Raising a lower bound with T1 and T2 operators, a few at a time: H₄⁻ on a triangular lattice with spacing 2.25 Å

H₄⁻, on the sites (0,1), (1,1), (1,2), (2,0) of a triangular lattice (axes at 60°) with spacing 2.25 Å. We keep all 5 electrons, in 4 localized ROHF/cc-pVDZ orbitals of the doublet. Filled in the mean field: 1 = σ(H2–H3), 2 = σ(H2–H4). Half filled: 3 = s(H1). Empty: 4 = σ*(H3–H2–H4).

Let a_p and b_p remove an up and a down electron from orbital p, and E_pq = a_p†a_q + b_p†b_q. Then H = Σ h_pq E_pq + ½ Σ (pq|rs) (E_pq E_rs − δ_qr E_ps) is defined by these rounded integrals, with h_pq = h_qp and (pq|rs) = (qp|rs) = (rs|pq). Any others are set to zero. That can drop small repulsion integrals, apart from their mean field, which we add to h. With that and the rounding, this H is only a model of the active space. Energies are in millihartree.
h11 = −1060, h22 = −1060, h33 = −996, h44 = −1036, h12 = −80, h13 = −8, h14 = 65, h23 = −8, h24 = 65, h34 = 18
(11|11) = 402, (11|22) = 205, (11|33) = 165, (11|44) = 329, (22|22) = 402, (22|33) = 165, (22|44) = 329, (33|33) = 605, (33|44) = 191, (44|44) = 409
(12|12) = 27, (13|13) = 8, (14|14) = 116, (23|23) = 8, (24|24) = 116, (34|34) = 7
(11|12) = 2, (11|13) = −29, (11|14) = 68, (11|24) = −72, (11|34) = −12, (22|12) = 2, (22|14) = −72, (22|23) = −29, (22|24) = 68, (22|34) = −12, (33|12) = 26, (33|13) = 40, (33|14) = −27, (33|23) = 40, (33|24) = −27, (33|34) = 44, (44|12) = 31, (44|13) = −13, (44|14) = −49, (44|23) = −13, (44|24) = −49, (44|34) = −5
(12|13) = 3, (12|14) = −40, (12|23) = 3, (12|24) = −40, (12|34) = 8, (13|14) = −14, (13|23) = 3, (13|24) = 8, (13|34) = 5, (14|23) = 8, (14|24) = 8, (14|34) = −11, (23|24) = −14, (23|34) = 5, (24|34) = −11

E₀ is the lowest energy of this finite-basis H for 5 electrons with total spin 1/2. ⟨H⟩ is linear in the moments γ_pq = ⟨E_pq⟩ and Γ(pq|rs) = ⟨E_pq E_rs⟩ − δ_qr γ_ps, the spin-free one- and two-electron reduced density matrices (RDMs). As H is real, we can take the state to be real, with γ_pq = γ_qp and Γ(pq|rs) = Γ(rs|pq) = Γ(qp|sr). Minimizing ⟨H⟩ over all values of the moments that meet a chosen set of necessary conditions is a semidefinite program, and gives a lower bound (the variational 2-RDM method, or bootstrap).

Our operators are the excitations E_pq, the triplet excitations M_pq = √6 b_p†a_q, the singlet pairs S_pq = b_q a_p + b_p a_q, the triplet pairs T_pq = √6 a_q a_p, the hole pairs S† and T†, and c_p = √2 a_p and c†. The square roots only clear fractions. Averaging a state over all directions of its spin leaves γ and Γ unchanged, so we always do so, for trial states too. Then γ and Γ determine the averages of our operators' products, through ⟨a_p†a_q⟩ = γ_pq/2, ⟨a_p†b_r†b_s a_q⟩ = [2Γ(pq|rs) + Γ(ps|rq)]/6 and ⟨a_p†a_r†a_s a_q⟩ = [Γ(pq|rs) − Γ(ps|rq)]/6, and the same with a and b exchanged.

The N-representability conditions that we impose are:
- Sum rules, two for the number of electrons and one for the total spin: Σ γ_pp = 5, Σ_r Γ(pq|rr) = 4γ_pq and Σ Γ(pq|qp) = −4.
- The square O†O has ⟨O†O⟩ ≥ 0 for every real combination O of the operators in a chosen basis, so that their moment matrix ⟨A†B⟩ is positive semidefinite. It has a block for each type of operator, and the constant 1 counts as type E. Complete blocks give the P (S, T), Q (S†, T†) and G (E, M) conditions.

For a cubic operator O, the three-body terms cancel in the anticommutator {O†, O} = O†O + OO†, which we take as its square. So ⟨{O†, O}⟩ ≥ 0 is one more condition on the same moments (Erdahl). Cubic operators in the basis get blocks of their own, with entries ⟨{A†, B}⟩. The blocks Ec and Ma hold the products E_pq c_r (spin 1/2) and M_pq a_r (spin 3/2), and if complete they give the T2 condition. Sc and Ta hold S_pq c_r (spin 1/2) and T_pq a_r (spin 3/2), and give T1. Not all are independent, as S_pq c_r + S_qr c_p + S_rp c_q = 0. As in the T2′ condition, block Ec can also take linear operators L′ and L″, through ⟨(O + L′)†(O + L′) + (O + L″)(O + L″)†⟩ ≥ 0. We still write this as ⟨{O†, O}⟩, counting L′ and L″ among O's terms and marking them, as in c1′ and c1″.

This H is small enough to diagonalize, so we do that first. To make a trial state, we take the main kets of the exact lowest state, and optimize and round their amplitudes. This trial state, which we don't normalize, gives an upper bound. In its kets, pq creates the singlet pair a_p†b_q† + a_q†b_p†, pp creates a_p†b_p†, and a lone p creates a_p†.
ψ = 200|11 22 3⟩ − 50|11 44 3⟩ − 50|22 44 3⟩ − 17|11 24 3⟩ − 17|14 22 3⟩ − 11|12 33 4⟩ − 10|11 23 4⟩ − 10|11 33 4⟩ − 10|13 22 4⟩ − 10|22 33 4⟩ − 8|11 33 2⟩ − 8|22 33 1⟩ − 5|11 44 2⟩ − 5|22 44 1⟩ + 4|33 44 1⟩ + 4|33 44 2⟩
Its energy is U ≈ −3083.536, and its correlation energy, counted from its first ket, is 62. The orbitals hold 1.87, 1.87, 1.01 and 0.25 electrons. By the gap we mean U minus the lower bound, and by a gain or loss a rise or fall of the lower bound. We also use E₀ to judge our progress and decide when to stop.

We start with every linear and quadratic operator in the basis. The bound is then −3087.81.

At each step we look for single operators or small groups that would rule out the current minimizer, and shortlist them, mainly by cheap estimates that use ψ. We try each candidate by solving again, and keep the one that raises the bound most per operator. Those that we show or work through are picked afterwards: the winner, and a sample that favours large gains and violations. Choices are made before rounding, and ties or very near ties are broken arbitrarily. Gains, losses and computed bounds follow from the rounded gaps, so a very small gain or loss shows as zero. Moments, matrix entries, weights and other diagnostics are each rounded from unrounded values, so they can disagree in the last digits, or show as zero when small. Numbers are computed in floating point unless they are called proved. Proved bounds are rounded outwards, and the windows between them come from the printed numbers, as do percentages. By the minimizer we mean the optimal moments, taken near their analytic centre if they aren't unique.

In tables, O combines the new operators, and perhaps some already in the basis, so that its square has a negative average at the minimizer.

Steps 1 and 2, showing only what we keep:
step | gap | add | O | ⟨{O†, O}⟩ | in ψ | gain
1 | 4.27 | S11c2, S44c2 | S44c2 + 0.3 S11c2 | −0.093 | 0.031 | 0.87
2 | 3.40 | S13c2, S34c2 | S44c2 − 0.4 S34c2 + 0.3 S11c2 − 0.2 S13c2 | −0.079 | 0.057 | 0.60

The dual solution is a certificate: it writes ⟨H⟩ as the bound plus nonnegative terms, such as weighted squares. A term's slack is its value in ψ, so the slacks add up to the gap and show where the bound, or ψ, falls short. In a tight certificate, an operator's square can therefore have a large weight only if the operator nearly annihilates ψ. A certificate's split into squares isn't unique, so squares that we quote in different places can come from different splits. If a square averages to −v at the minimizer, forcing it up to zero should raise the bound by about kv²/2, where k is its stiffness. A new operator often gains more than that, since it allows other squares too. One extra solve gives the stiffness of every square: 1/k = gᵀ(∇²Φ)⁻¹g, where g is the gradient of that average with respect to the independent moments, and Φ = −μ Σ log det is the interior-point solver's barrier, summed over the blocks and scalar inequalities, at the central path's point with μ = gap/200.

Step 3. The gap is 2.801. We try 28 candidates, and show 10.
Slack in each block or other part of the certificate, leaving out any that rounds to zero: E 0.82, M 0.81, S 0.28, S† 0.53, T† 0.13, Sc 0.23.
Terms with most slack, taking at most one from each block: the square of M24 + 0.71 M14 + 0.34 M44 − 0.26 M22 + … with weight 18 has 0.7; the square of E44 + 0.99 E11 + 0.97 E22 − 3.9 + … with weight 32 has 0.6; the square of S33 + 0.77 S44 + 0.65 S34 − 0.35 S14 + … with weight 3.6 has 0.29.
(a) The minimizer has γ44 = 0.274 (0.247 in ψ). For A = S44c1 and B = S22c1,
⟨{A†, A}⟩ = 8 − 4γ11 − 8γ44 + 4Γ(11|44) + 4Γ(44|44) = 0.388
⟨{A†, B}⟩ = 4Γ(24|24) = −1.71, ⟨{B†, B}⟩ = 8 − 4γ11 − 8γ22 + 4Γ(11|22) + 4Γ(22|22) = 6.70
So O = A + 0.25B has ⟨{O†, O}⟩ = −0.048, against 0.013 in ψ.
Adding S22c1 and S44c1 would give the enlarged matrix the lowest eigenvalue −0.064, whose eigenvector's square has stiffness 130, which suggests a gain of 0.27. They gain 0.368, and separately they gain 0.002 and 0.016.
(b) The minimizer has Γ(34|43) = −0.05 (−0.11 in ψ; coefficient 7 in ⟨H⟩) and Γ(14|43) = 0.04 (−0.01 in ψ; coefficient −22 in ⟨H⟩). For A = M43a4 and B = M41a4,
⟨{A†, A}⟩ = 3γ44 − Γ(33|44) − 2Γ(34|43) − 3Γ(44|44) = −0.03
⟨{A†, B}⟩ = −Γ(13|44) − 2Γ(14|43) = −0.09, ⟨{B†, B}⟩ = 3γ44 − Γ(11|44) − 2Γ(14|41) − 3Γ(44|44) = 0.16
So O = A + 0.4B has ⟨{O†, O}⟩ = −0.076, against 0.051 in ψ.
Adding M41a4 and M43a4 would give eigenvalue −0.063 and stiffness 48, so we expect 0.10. They gain 0.088, and separately they gain 0.000 and 0.016.
(c) The minimizer has Γ(33|34) = −0.08 (−0.03 in ψ; coefficient 88 in ⟨H⟩) and γ33 = 1.033 (1.012 in ψ). For A = S33c2, B = S34c2, C = S14c2 and D = S44c3,
⟨{A†, A}⟩ = 8 − 4γ22 − 8γ33 + 4Γ(22|33) + 4Γ(33|33) = 0.090
⟨{A†, B}⟩ = −4γ34 + 2Γ(22|34) + 4Γ(33|34) = −0.200, ⟨{B†, B}⟩ = 4 − 2γ22 − 2γ33 − 2γ44 + Γ(22|33) + Γ(22|44) + 2Γ(33|44) + 2Γ(34|43) = 0.37
⟨{A†, C}⟩ = 4Γ(13|43) = 0.001, ⟨{B†, C}⟩ = −2γ13 + Γ(13|22) + 2Γ(13|44) + 2Γ(14|43) = 0.10, ⟨{C†, C}⟩ = 4 − 2γ11 − 2γ22 − 2γ44 + Γ(11|22) + 2Γ(11|44) + 2Γ(14|41) + Γ(22|44) = 0.07
⟨{A†, D}⟩ = −4Γ(24|34) = −0.10, ⟨{B†, D}⟩ = 2γ24 + 2Γ(23|34) − 2Γ(24|44) = −0.48, ⟨{C†, D}⟩ = 2Γ(14|23) = −0.13, ⟨{D†, D}⟩ = 8 − 4γ33 − 8γ44 + 4Γ(33|44) + 4Γ(44|44) = 3.77
So O = A + 0.7B − 0.4C + 0.1D has ⟨{O†, O}⟩ = −0.093, against 0.049 in ψ.
Adding S14c2, S33c2 and S44c3 would give eigenvalue −0.068 and stiffness 140, so we expect 0.32. They gain 0.694, and separately they gain 0.192, 0.096 and 0.113.
Gains from other candidates: M43a4 → 0.016; S11c3 → 0.037; S14c2 → 0.192; S22c1, S23c1 and S44c1 → 0.444; S22c1, S33c2 and S44c1 → 0.549; S24c1 → 0.025; S44c3 → 0.113.
We keep S14c2, S33c2 and S44c3. The new certificate has S44c3 in the square of S33c2 + 0.91 S44c2 − 0.77 S14c2 + 0.1 S44c3 + …, with weight 5.7, and its cross terms with S44c3 supply −4.3 of the coefficient −16 of γ23 in ⟨H⟩.

Step 4. The gap is 2.107. We try 25 candidates.
As a check, we then solve for each operator not yet in block Ma, with these gains: M11a2 → 0.000; M11a3 → 0.000; M11a4 → 0.000; M12a3 → 0.000; M12a4 → 0.000; M13a4 → 0.000; M21a2 → 0.000; M21a3 → 0.000; M21a4 → 0.000; M22a3 → 0.000; M22a4 → 0.000; M23a4 → 0.000; M31a2 → 0.000; M31a3 → 0.000; M31a4 → 0.000; M32a3 → 0.000; M32a4 → 0.000; M33a4 → 0.000; M41a2 → 0.000; M41a3 → 0.000; M41a4 → 0.000; M42a3 → 0.000; M42a4 → 0.000; M43a4 → 0.007.
And for each not yet in block Sc: S11c3 → 0.028; S11c4 → 0.008; S12c3 → 0.009; S12c4 → 0.010; S13c4 → 0.078; S14c3 → 0.008; S22c1 → 0.016; S22c3 → 0.236; S22c4 → 0.018; S23c1 → 0.009; S23c4 → 0.011; S24c1 → 0.010; S24c3 → 0.011; S33c1 → 0.075; S33c4 → 0.036; S34c1 → 0.075; S44c1 → 0.000.
The best of these is also the best of our candidates. We keep S22c3, which takes three electrons from σ(H2–H4) and s(H1).

Step 5. The gap is 1.871. We try 24 candidates, and show 6.
Slack by part: E 0.46, M 0.72, S 0.03, S† 0.26, T† 0.06, Sc 0.34.
Terms with most slack: the square of M24 + 0.47 M14 − 0.26 M22 + 0.26 M23 + … with weight 21 has 0.52; the square of E24 + 0.53 E22 + 0.47 E11 − 1.87 + … with weight 18 has 0.34.
The minimizer has γ44 = 0.270 (0.247 in ψ). For A = S44c1, B = S24c1 and C = S22c1,
⟨{A†, A}⟩ = 8 − 4γ11 − 8γ44 + 4Γ(11|44) + 4Γ(44|44) = 0.428
⟨{A†, B}⟩ = −4γ24 + 2Γ(11|24) + 4Γ(24|44) = 0.138, ⟨{B†, B}⟩ = 4 − 2γ11 − 2γ22 − 2γ44 + Γ(11|22) + Γ(11|44) + 2Γ(22|44) + 2Γ(24|42) = 0.05
⟨{A†, C}⟩ = 4Γ(24|24) = −1.72, ⟨{B†, C}⟩ = −4γ24 + 2Γ(11|24) + 4Γ(22|24) = −0.43, ⟨{C†, C}⟩ = 8 − 4γ11 − 8γ22 + 4Γ(11|22) + 4Γ(22|22) = 6.70
So O = A − 0.6B + 0.2C has ⟨{O†, O}⟩ = −0.036, against 0.015 in ψ.
Adding S22c1, S24c1 and S44c1 would give eigenvalue −0.047 and stiffness 140, so we expect 0.15. They gain 0.384, and separately they gain 0.011, 0.003 and 0.002.
Other candidates:
add | lowest eigenvector of the enlarged matrix | eigenvalue −v | eigenvector's square in ψ | k | kv²/2 | gain
M31a4, M33a4, M41a4, M42a4, M43a4 | 0.8 M43a4 + 0.4 M41a4 + 0.4 M42a4 − 0.2 M31a4 + … | −0.037 | 0.032 | 56 | 0.038 | 0.040
S22c1, S24c1, S33c1, S34c1, S44c1 | 0.6 S44c1 + 0.4 S33c1 + 0.4 S34c1 − 0.4 S24c1 + … | −0.069 | 0.011 | 140 | 0.33 | 0.728
S22c1, S44c1 | 0.8 S44c1 + 0.5 S44c2 + 0.2 S22c1 + 0.2 S14c2 + … | −0.041 | 0.016 | 150 | 0.13 | 0.248
S33c1, S34c1 | 0.7 S33c1 + 0.6 S34c1 + 0.3 S34c2 + 0.2 S33c2 + … | −0.034 | 0.013 | 210 | 0.12 | 0.191
S34c1 | 0.8 S33c2 + 0.4 S34c2 + 0.3 S44c2 + 0.2 S34c1 + … | −0.012 | 0.0069 | 1100 | 0.079 | 0.107
We keep S22c1, S24c1, S33c1, S34c1 and S44c1. To see why S44c1 and S22c1 go together, note that S44c1|11 44 3⟩ = S22c1|11 22 3⟩. These kets have amplitudes −50 and 200 in ψ, so they cancel in S44c1 + 0.25 S22c1. Its square averages to 0.013 in ψ, against 0.44 for S44c1 alone. The new certificate has S22c1 in the square of S44c1 + 0.98 S44c2 − 0.5 S33c1 + 0.24 S22c1 − 0.24 S33c2 + …, with weight 6.0, and its cross terms with S22c1 supply 2.8 of the coefficient 6 of Γ(13|23) in ⟨H⟩.

Step 6. The gap is 1.143. We try 20 candidates.
Slack by part: E 0.29, M 0.32, S† 0.23, T† 0.01, Sc 0.29.
As a check, we then solve for each operator not yet in block Ma, with these gains: M11a2 → 0.000; M11a3 → 0.000; M11a4 → 0.000; M12a3 → 0.000; M12a4 → 0.000; M13a4 → 0.000; M21a2 → 0.000; M21a3 → 0.000; M21a4 → 0.000; M22a3 → 0.000; M22a4 → 0.000; M23a4 → 0.000; M31a2 → 0.000; M31a3 → 0.000; M31a4 → 0.000; M32a3 → 0.000; M32a4 → 0.000; M33a4 → 0.000; M41a2 → 0.000; M41a3 → 0.000; M41a4 → 0.000; M42a3 → 0.000; M42a4 → 0.000; M43a4 → 0.067.
And for each not yet in block Sc: S11c3 → 0.012; S11c4 → 0.025; S12c3 → 0.027; S12c4 → 0.000; S13c4 → 0.121; S14c3 → 0.121; S22c4 → 0.029; S23c1 → 0.027; S23c4 → 0.101; S24c3 → 0.101; S33c4 → 0.043.
The best of these is also the best of our candidates. We keep S13c4, which takes three electrons from σ(H2–H3), s(H1) and σ*(H3–H2–H4).

Step 7. The gap is 1.022. We try 21 candidates, and show 8.
Terms with most slack: the square of M24 + 0.94 M14 − 0.25 M11 − 0.23 M42 + … with weight 15 has 0.26; the square of E24 + 0.58 E22 + 0.54 E11 − 2.06 + … with weight 23 has 0.16.
The minimizer has Γ(23|32) = −0.968 (−0.946 in ψ; coefficient 8 in ⟨H⟩), γ22 = 1.8616 (1.871 in ψ), Γ(22|22) = 1.839 and Γ(22|33) = 1.883. For O = E23c2 + 0.5 E22c3,
⟨{O†, O}⟩ = [2γ22 − Γ(22|22) + Γ(22|33) + 2Γ(23|32)] + 0.25[2γ22 + 2Γ(22|22)] − [γ22 + Γ(22|22)] = 1.831 + 1.850 − 3.701 = −0.020, against 0.016 in ψ.
Adding E22c3 and E23c2 would give eigenvalue −0.016 and stiffness 140, so we expect 0.018. They gain 0.016, though neither helps alone.
Other candidates:
add | eigenvector | −v | in ψ | k | kv²/2 | gain
E22c3, E23c2, E23c3 | 0.9 E23c2 + 0.4 E22c3 − 0.3 E23c3 | −0.019 | 0.013 | 140 | 0.025 | 0.023
M43a4 | M43a4 | −0.020 | 0.041 | 79 | 0.016 | 0.015
S12c3, S23c4, S33c4 | 0.7 S33c4 − 0.4 S23c4 − 0.4 S14c2 − 0.3 S13c4 + … | −0.020 | 0.013 | 300 | 0.060 | 0.177
S22c4 | 0.6 S44c1 + 0.5 S44c2 − 0.3 S33c1 − 0.06 S22c4 + … | −0.0019 | 0.0065 | 28000 | 0.051 | 0.029
S23c4 | 0.5 S14c2 + 0.5 S24c1 + 0.4 S23c4 − 0.4 S33c1 + … | −0.0081 | 0.014 | 1000 | 0.033 | 0.067
S24c3 | 0.5 S24c1 + 0.5 S14c2 − 0.5 S34c2 − 0.3 S24c3 + … | −0.0065 | 0.010 | 2000 | 0.042 | 0.067
S33c4 | 0.6 S33c2 − 0.4 S33c4 + 0.4 S34c2 + 0.3 S34c1 + … | −0.0045 | 0.0064 | 1800 | 0.018 | 0.022
We keep S23c4, which takes three electrons from σ(H2–H4), s(H1) and σ*(H3–H2–H4).

Step 8. The gap is 0.955. We try 22 candidates, and show 9.
The minimizer has Γ(34|43) = −0.083 (−0.106 in ψ; coefficient 7 in ⟨H⟩) and Γ(44|44) = 0.224 (0.218 in ψ). For A = M43a4,
⟨{A†, A}⟩ = 3γ44 − Γ(33|44) − 2Γ(34|43) − 3Γ(44|44) = −0.0065
So O = A has ⟨{O†, O}⟩ = −0.0065, against 0.041 in ψ.
Adding M43a4 would give eigenvalue −0.0065 and stiffness 87, so we expect 0.002. It gains 0.001. The new minimizer satisfies this square mainly by moving Γ(34|43) from −0.0830 to −0.0863.
Other candidates:
add | eigenvector | −v | in ψ | k | kv²/2 | gain
E11c1, E11c3, E13c1 | 0.9 E13c1 + 0.4 E11c3 − 0.03 E11c1 | −0.0047 | 0.012 | 150 | 0.002 | 0.001
M33a4, M41a4, M43a4 | M43a4 + 0.2 M41a4 − 0.05 M33a4 | −0.013 | 0.039 | 94 | 0.008 | 0.008
S11c3 | 0.6 S33c1 − 0.5 S24c1 + 0.3 S34c1 + 0.03 S11c3 + … | −0.0016 | 0.0041 | 5500 | 0.007 | 0.014
S12c3 | 0.6 S33c2 − 0.5 S44c1 + 0.3 S34c2 − 0.05 S12c3 + … | −0.0023 | 0.0067 | 8200 | 0.022 | 0.027
S12c3, S33c4 | 0.7 S33c4 − 0.4 S44c1 − 0.3 S14c2 − 0.2 S23c4 + … | −0.012 | 0.0073 | 700 | 0.050 | 0.110
S22c4 | 0.6 S44c1 + 0.5 S44c2 − 0.3 S33c1 − 0.07 S22c4 + … | −0.0023 | 0.0068 | 24000 | 0.063 | 0.036
S23c1 | 0.6 S33c2 − 0.5 S44c1 + 0.3 S34c2 + 0.05 S23c1 + … | −0.0023 | 0.0067 | 8000 | 0.021 | 0.027
S33c4 | 0.6 S33c2 − 0.4 S33c4 + 0.4 S34c2 + 0.3 S34c1 + … | −0.0054 | 0.0061 | 1600 | 0.023 | 0.037
We keep S12c3 and S33c4. Note that S33c4|12 33 4⟩ = −2 S12c3|11 22 3⟩. These kets have amplitudes −11 and 200 in ψ, so they cancel in S33c4 − 0.11 S12c3. Its square averages to 0.025 in ψ, against 0.044 for S33c4 alone.

Step 9. The gap is 0.845. We try 20 candidates, and show 9.
Slack by part: E 0.09, M 0.24, S† 0.15, Sc 0.37.
The minimizer has Γ(34|43) = −0.084 (−0.106 in ψ; coefficient 7 in ⟨H⟩) and Γ(44|44) = 0.224 (0.218 in ψ). For A = M43a4, B = M12a3 and C = M21a3,
⟨{A†, A}⟩ = 3γ44 − Γ(33|44) − 2Γ(34|43) − 3Γ(44|44) = −0.009
⟨{A†, B}⟩ = Γ(12|44) + 2Γ(14|42) = 0.014, ⟨{B†, B}⟩ = 3γ11 − 2Γ(11|22) − 2Γ(11|33) − Γ(12|21) − Γ(13|31) + Γ(22|33) − Γ(23|32) = 0.42
⟨{A†, C}⟩ = Γ(12|44) + 2Γ(14|42) = 0.014, ⟨{B†, C}⟩ = −3Γ(12|12) = −0.34, ⟨{C†, C}⟩ = 3γ22 − 2Γ(11|22) + Γ(11|33) − Γ(12|21) − Γ(13|31) − 2Γ(22|33) − Γ(23|32) = 0.42
So O = A − 0.2B − 0.2C has ⟨{O†, O}⟩ = −0.014, against 0.032 in ψ.
Adding M12a3, M21a3 and M43a4 would give eigenvalue −0.013 and stiffness 93, so we expect 0.008. They gain 0.011, and separately they gain 0.000, 0.000 and 0.003.
Other candidates:
add | eigenvector | −v | in ψ | k | kv²/2 | gain
E11c3, E13c1, c1′ | 0.9 E13c1 + 0.4 E11c3 − 0.03 c1′ | −0.0070 | 0.012 | 170 | 0.004 | 0.004
E22c3, E23c2 | 0.9 E23c2 + 0.4 E22c3 | −0.0044 | 0.013 | 160 | 0.002 | 0.001
M33a4, M42a3, M43a4 | M43a4 − 0.03 M42a3 − 0.03 M33a4 | −0.014 | 0.035 | 79 | 0.008 | 0.010
M43a4 | M43a4 | −0.0089 | 0.041 | 77 | 0.003 | 0.003
S11c3 | 0.6 S24c1 − 0.5 S44c1 − 0.4 S33c1 − 0.023 S11c3 + … | −0.00087 | 0.0033 | 15000 | 0.006 | 0.012
S11c4 | 0.6 S44c2 + 0.6 S44c1 − 0.3 S33c1 − 0.08 S11c4 + … | −0.0027 | 0.0062 | 27000 | 0.10 | 0.053
S11c4, S22c4 | 0.6 S24c1 − 0.5 S14c2 − 0.3 S11c4 + 0.3 S22c4 + … | −0.0042 | 0.00027 | 1800 | 0.016 | 0.083
S22c4 | 0.6 S44c1 + 0.6 S44c2 − 0.3 S33c2 − 0.07 S22c4 + … | −0.0026 | 0.0060 | 26000 | 0.088 | 0.052
We keep S11c4, which takes three electrons from σ(H2–H3) and σ*(H3–H2–H4).

Step 10. The gap is 0.792. We try 14 candidates, and show 6.
The minimizer has Γ(13|31) = −0.9612 (−0.946 in ψ; coefficient 8 in ⟨H⟩), γ11 = 1.8651, Γ(11|11) = 1.8454 and Γ(11|33) = 1.885. For O = E13c1 + 0.5 E11c3,
⟨{O†, O}⟩ = [2γ11 − Γ(11|11) + Γ(11|33) + 2Γ(13|31)] + 0.25[2γ11 + 2Γ(11|11)] − [γ11 + Γ(11|11)] = 1.8474 + 1.8553 − 3.7105 = −0.0078, against 0.016 in ψ.
Adding E11c3 and E13c1 would give eigenvalue −0.0063 and stiffness 160, so we expect 0.003. They gain 0.003, though neither helps alone.
Other candidates:
add | eigenvector | −v | in ψ | k | kv²/2 | gain
E11c3, E13c1, E13c2 | 0.9 E13c1 + 0.4 E11c3 − 0.07 E13c2 | −0.0073 | 0.012 | 160 | 0.004 | 0.004
E22c3, E23c2 | 0.9 E23c2 + 0.4 E22c3 | −0.0040 | 0.013 | 150 | 0.001 | 0.001
M43a4 | M43a4 | −0.013 | 0.041 | 77 | 0.007 | 0.006
S11c3 | 0.6 S24c1 − 0.5 S44c1 − 0.5 S33c1 − 0.019 S11c3 + … | −0.00061 | 0.0033 | 20000 | 0.004 | 0.008
S22c4 | 0.6 S14c2 − 0.6 S24c1 − 0.3 S22c4 + 0.3 S11c4 + … | −0.0037 | 0.00032 | 2200 | 0.015 | 0.030
We keep S22c4, which takes three electrons from σ(H2–H4) and σ*(H3–H2–H4). The new certificate has S22c4 in the square of S24c1 − 0.65 S14c2 − 0.6 S44c1 + 0.22 S22c4 + …, with weight 8.6, and its cross terms with S22c4 supply 12 of the coefficient 16 of Γ(14|42) in ⟨H⟩.

Step 11. The gap is 0.762. We try 8 candidates, and show 4.
Gains from some candidates: E11c3 and E13c1 → 0.003; E11c3, E13c1 and c1′ → 0.005; M43a4 → 0.006; S11c3 → 0.011.
A larger group can help where its members can't. So when progress is slow, we may also add many of a block's operators at once, and repeatedly drop those that the certificate needs least. Of the groups along the way that are small enough for one step (never over 14) and keep over 15% of the gain that the pruning starts with, we take the one that gains most per operator. Blocks that are hardly violated or lack fewer than four operators are left out. A dash means that the operators added gain too little to be worth pruning, or that pruning left no such group. In block Ec the pruning starts from only 64 of the missing operators.
block | lowest eigenvalue if complete | missing operators | gain from all | group left by pruning | its gain | per operator
Ec | −0.029 | 72 | 0.675 | E12c3, E12c4, E13c2, E14c2, E14c3, E14c4, E21c3, E21c4, E23c1, E24c1, E24c3, E24c4 | 0.133 | 0.011
Ma | −0.031 | 24 | 0.258 | M31a4, M32a4, M33a4, M41a4, M42a4, M43a4 | 0.091 | 0.015
Sc | −0.0013 | 5 | 0.011 | – | – | –
We keep M31a4, M32a4, M33a4, M41a4, M42a4 and M43a4.

Step 12. The gap is 0.671. We try 25 candidates, and show 6.
The minimizer has Γ(13|31) = −0.955 (−0.946 in ψ; coefficient 8 in ⟨H⟩). For A = E13c1, B = E11c3 and C = E33c1,
⟨{A†, A}⟩ = 2γ11 − Γ(11|11) + Γ(11|33) + 2Γ(13|31) = 1.85863
⟨{A†, B}⟩ = −γ11 − Γ(11|11) = −3.71204, ⟨{B†, B}⟩ = 2γ11 + 2Γ(11|11) = 7.4241
⟨{A†, C}⟩ = 2γ13 − Γ(11|13) + 2Γ(13|33) = 0.1463, ⟨{B†, C}⟩ = −γ13 − Γ(11|13) − Γ(13|33) = −0.1375, ⟨{C†, C}⟩ = 2γ33 + 2Γ(33|33) = 2.11
So O = A + 0.5B − 0.04C has ⟨{O†, O}⟩ = −0.00021, against 0.014 in ψ.
Adding E11c3, E13c1 and E33c1 would give eigenvalue −0.00020 and stiffness 140, so we expect less than 0.001. They gain 0.000.
Other candidates:
add | eigenvector | −v | in ψ | k | kv²/2 | gain
M11a3, M22a3 | 0.6 M43a4 + 0.5 M41a4 + 0.5 M42a4 − 0.2 M31a4 + … | −0.0030 | 0.0086 | 5400 | 0.024 | 0.024
M22a3 | 0.6 M43a4 + 0.5 M42a4 + 0.5 M41a4 − 0.1 M22a3 + … | −0.0010 | 0.0084 | 12000 | 0.006 | 0.008
M41a3, M42a3 | 0.7 M43a4 + 0.5 M42a4 + 0.5 M41a4 − 0.2 M31a4 + … | −0.0031 | 0.010 | 3800 | 0.018 | 0.023
M42a3 | 0.6 M43a4 + 0.5 M42a4 + 0.5 M41a4 − 0.024 M42a3 + … | −0.0014 | 0.0092 | 8500 | 0.008 | 0.011
S11c3 | 0.5 S33c1 + 0.4 S44c1 − 0.4 S24c1 + 0.03 S11c3 + … | −0.0017 | 0.0030 | 4100 | 0.006 | 0.011
We keep M11a3 and M22a3. The new certificate has M11a3 in the square of M43a4 + 0.94 M42a4 + 0.94 M41a4 − 0.24 M11a3 + …, with weight 3.2.

Step 13. The gap is 0.647. We try 16 candidates, and show 5.
Terms with most slack: the square of S44c2 + 0.98 S44c1 − 0.49 S24c1 − 0.49 S14c2 + … with weight 8.9 has 0.15; the square of M24 + 0.98 M14 − 0.26 M22 − 0.26 M11 + … with weight 7.3 has 0.10; the square of S33† + 0.3 S23† + 0.29 S13† − 0.25 S24† + … with weight 80 has 0.08.
add | eigenvector | −v | in ψ | k | kv²/2 | gain
M11a2, M21a2, M42a3 | 0.6 M43a4 + 0.5 M42a4 + 0.5 M41a4 − 0.2 M31a4 + … | −0.00048 | 0.0066 | 14000 | 0.002 | 0.004
M21a2, M41a2, M42a3 | 0.5 M43a4 + 0.5 M41a4 + 0.4 M42a4 − 0.3 M21a2 + … | −0.00080 | 0.0071 | 7300 | 0.002 | 0.005
M41a3 | 0.6 M43a4 + 0.5 M41a4 + 0.5 M42a4 − 0.012 M41a3 + … | −0.00023 | 0.0069 | 17000 | <0.001 | 0.002
M42a3 | 0.6 M43a4 + 0.5 M42a4 + 0.5 M41a4 − 0.013 M42a3 + … | −0.00025 | 0.0069 | 16000 | 0.001 | 0.002
S11c3 | 0.5 S33c1 − 0.5 S24c1 + 0.4 S44c1 + 0.03 S11c3 + … | −0.0014 | 0.0030 | 5400 | 0.005 | 0.011
We keep S11c3, which takes three electrons from σ(H2–H3) and s(H1).

Step 14. The gap is 0.636. We try 17 candidates, and show 6.
Gains from some candidates: E11c3, E13c1, E22c3, E23c2 and c1′ → 0.000; M11a2, M21a2, M21a4, M31a2 and M41a2 → 0.031; M11a2, M21a4, M31a2 and M41a2 → 0.010; M11a2, M41a2 and M41a3 → 0.004; M41a3 → 0.002; M42a3 → 0.002.
We again add many operators at once and prune them. In block Ec the pruning starts from only 64 of the missing operators.
block | lowest eigenvalue if complete | missing operators | gain from all | group left by pruning | its gain | per operator
Ec | −0.019 | 72 | 0.552 | – | – | –
Ma | −0.019 | 16 | 0.154 | M11a2, M12a4, M21a2, M21a4, M31a2, M41a2, M41a3, M42a3 | 0.090 | 0.011
We keep M11a2, M12a4, M21a2, M21a4, M31a2, M41a2, M41a3 and M42a3.

Step 15, showing only what we keep:
step | gap | add | O | ⟨{O†, O}⟩ | in ψ | gain
15 | 0.546 | M12a3 | (no short one found with round coefficients and a sizeable violation) | – | – | 0.011

At steps 12 and 15 we also tried adding many operators at once and pruning them, but got no better small group. With 37 operators added, the bound is −3084.071 and the gap is 0.535. We stop here to keep the program small.

To judge what completing one block would gain, we can add up kv²/2 over the negative eigenvectors that it would have at the last minimizer:
block | lowest eigenvalue | Σ kv²/2 | gain
Ec | −0.014 | 0.30 | 0.451
Ma | −0.0092 | 0.043 | 0.053
Sc | 0 | 0 | 0.000
Ta | 0.019 | 0 | 0.000
Completing every cubic block would leave a gap of 0.084.

To see which of the first 14 choices still matter, we take each out of the final basis in turn:
operators | gain when added | loss if removed now
S11c2, S44c2 | 0.87 | 0.713
S13c2, S34c2 | 0.60 | 0.453
S14c2, S33c2, S44c3 | 0.694 | 0.845
S22c3 | 0.236 | 0.021
S22c1, S24c1, S33c1, S34c1, S44c1 | 0.728 | 0.945
S13c4 | 0.121 | 0.007
S23c4 | 0.067 | 0.006
S12c3, S33c4 | 0.110 | 0.085
S11c4 | 0.053 | 0.004
S22c4 | 0.030 | 0.002
M31a4, M32a4, M33a4, M41a4, M42a4, M43a4 | 0.091 | 0.192
M11a3, M22a3 | 0.024 | 0.100
S11c3 | 0.011 | 0.020
M11a2, M12a4, M21a2, M21a4, M31a2, M41a2, M41a3, M42a3 | 0.090 | 0.101

Call an orbital full if it holds over 1.5 electrons in ψ, empty if under 0.5, and otherwise half-full. This is what the bound loses when a whole class of operators is taken out of the basis, leaving aside the constant and any linear operators:
block | takes electrons from | puts them into | operators | loss
Ma | full, full | full | 2 | 0.096
Ma | full, half-full | full | 3 | 0.101
Ma | empty, full | full | 2 | 0.058
Ma | full, full | half-full | 1 | 0.082
Ma | empty, full | half-full | 2 | 0.078
Ma | empty, half-full | half-full | 1 | 0.108
Ma | full, full | empty | 1 | 0.095
Ma | full, half-full | empty | 2 | 0.030
Ma | empty, full | empty | 2 | 0.107
Ma | empty, half-full | empty | 1 | 0.175
Sc | full, full, full | – | 2 | 1.864
Sc | full, full, half-full | – | 4 | 0.341
Sc | empty, full, full | – | 4 | 0.313
Sc | empty, full, half-full | – | 4 | 1.111
Sc | full, half-full, half-full | – | 2 | 0.853
Sc | empty, half-full, half-full | – | 1 | 0.043
Sc | empty, empty, full | – | 2 | 1.928
Sc | empty, empty, half-full | – | 1 | 0.403

A cheaper search takes the candidate with the highest score per operator at each step, without trying the others. Let −v be the lowest eigenvalue that the candidate's block would have at the minimizer, and s the average in ψ of that eigenvector's square. To offset the factors √6, we divide the violations in blocks Ma and Ta by 1.5 before comparing them. From the same start, each score picks up to 13 operators, and stops sooner if it finds no candidate that fits. These are its picks, and the gap after each:
By the violation v: S11c2 and S44c2 → 3.40; S22c1 and S44c1 → 2.952; M43a4 → 2.811; S34c1 → 2.594; S23c1 → 2.339; S33c1 → 2.155; S44c3 → 1.929; S11c3 → 1.688; S24c1 → 1.583; S33c2 and S34c2 → 1.267.
By the relative violation v/(v + s): S11c2 and S44c2 → 3.40; S14c2 → 3.21; S13c2 → 3.00; S34c2 → 2.609; S33c2 → 2.361; S44c3 → 2.107; S22c3 → 1.871; S34c1 → 1.764; S33c1 → 1.680; S33c4 → 1.625; S24c1 and S44c1 → 1.373.
By their product v²/(v + s): S11c2 and S44c2 → 3.40; S22c1 and S44c1 → 2.952; M43a4 → 2.811; S33c1 and S34c1 → 2.360; S23c1 → 2.155; S24c1 → 1.950; S11c3 and S44c3 → 1.583; S33c2 and S34c2 → 1.267.
By the estimate kv²/2, capped at gap × v/(v + s): S11c2 and S44c2 → 3.40; S22c1, S23c1, S34c1 and S44c1 → 2.433; S33c1 → 2.252; S44c3 → 2.013; S34c2 → 1.914; S33c2 → 1.695; S12c4 → 1.511; S24c1 → 1.248; S24c3 → 1.100.
The search above, which also tried larger groups, left 1.143 after 13 operators.

The sum-of-squares certificate for the conditions that we chose, rounded to rational numbers and verified in exact arithmetic, proves E₀ ≥ −3084.072. These are some of its main squares:
weight | operator | slack
43 | S11† + 0.61 S22† + 0.41 S44† + 0.4 S12† + … | 0.01
13 | S44c1 + 0.75 S44c2 − 0.62 S24c1 − 0.3 S33c4 + … | 0.10
6.7 | S14c2 − 0.9 S44c2 − 0.52 S24c1 + 0.49 S33c1 + … | 0.04
5.4 | S33c2 + 0.93 S33c1 + 0.84 S34c2 + 0.81 S34c1 + … | 0.03
4.6 | M43a4 + 0.75 M41a4 + 0.73 M42a4 − 0.35 M31a4 + … | 0.10
2.4 | M11a2 + 0.98 M21a2 − 0.68 M22a3 + 0.65 M11a3 + … | 0.03
Note that S11†|22 44 3⟩ = S44†|11 22 3⟩. These kets have amplitudes −50 and 200 in ψ, so they cancel in S11† + 0.25 S44†. Its square averages to 0.0093 in ψ, against 0.22 for S11† alone.

With the trial state, we have proved −3084.072 ≤ E₀ ≤ −3083.535, a window of 0.537, or 0.87% of ψ's correlation energy. Our earlier diagonalization gave E₀ ≈ −3083.618, so the lower bound is off by 0.454 and the upper by 0.083.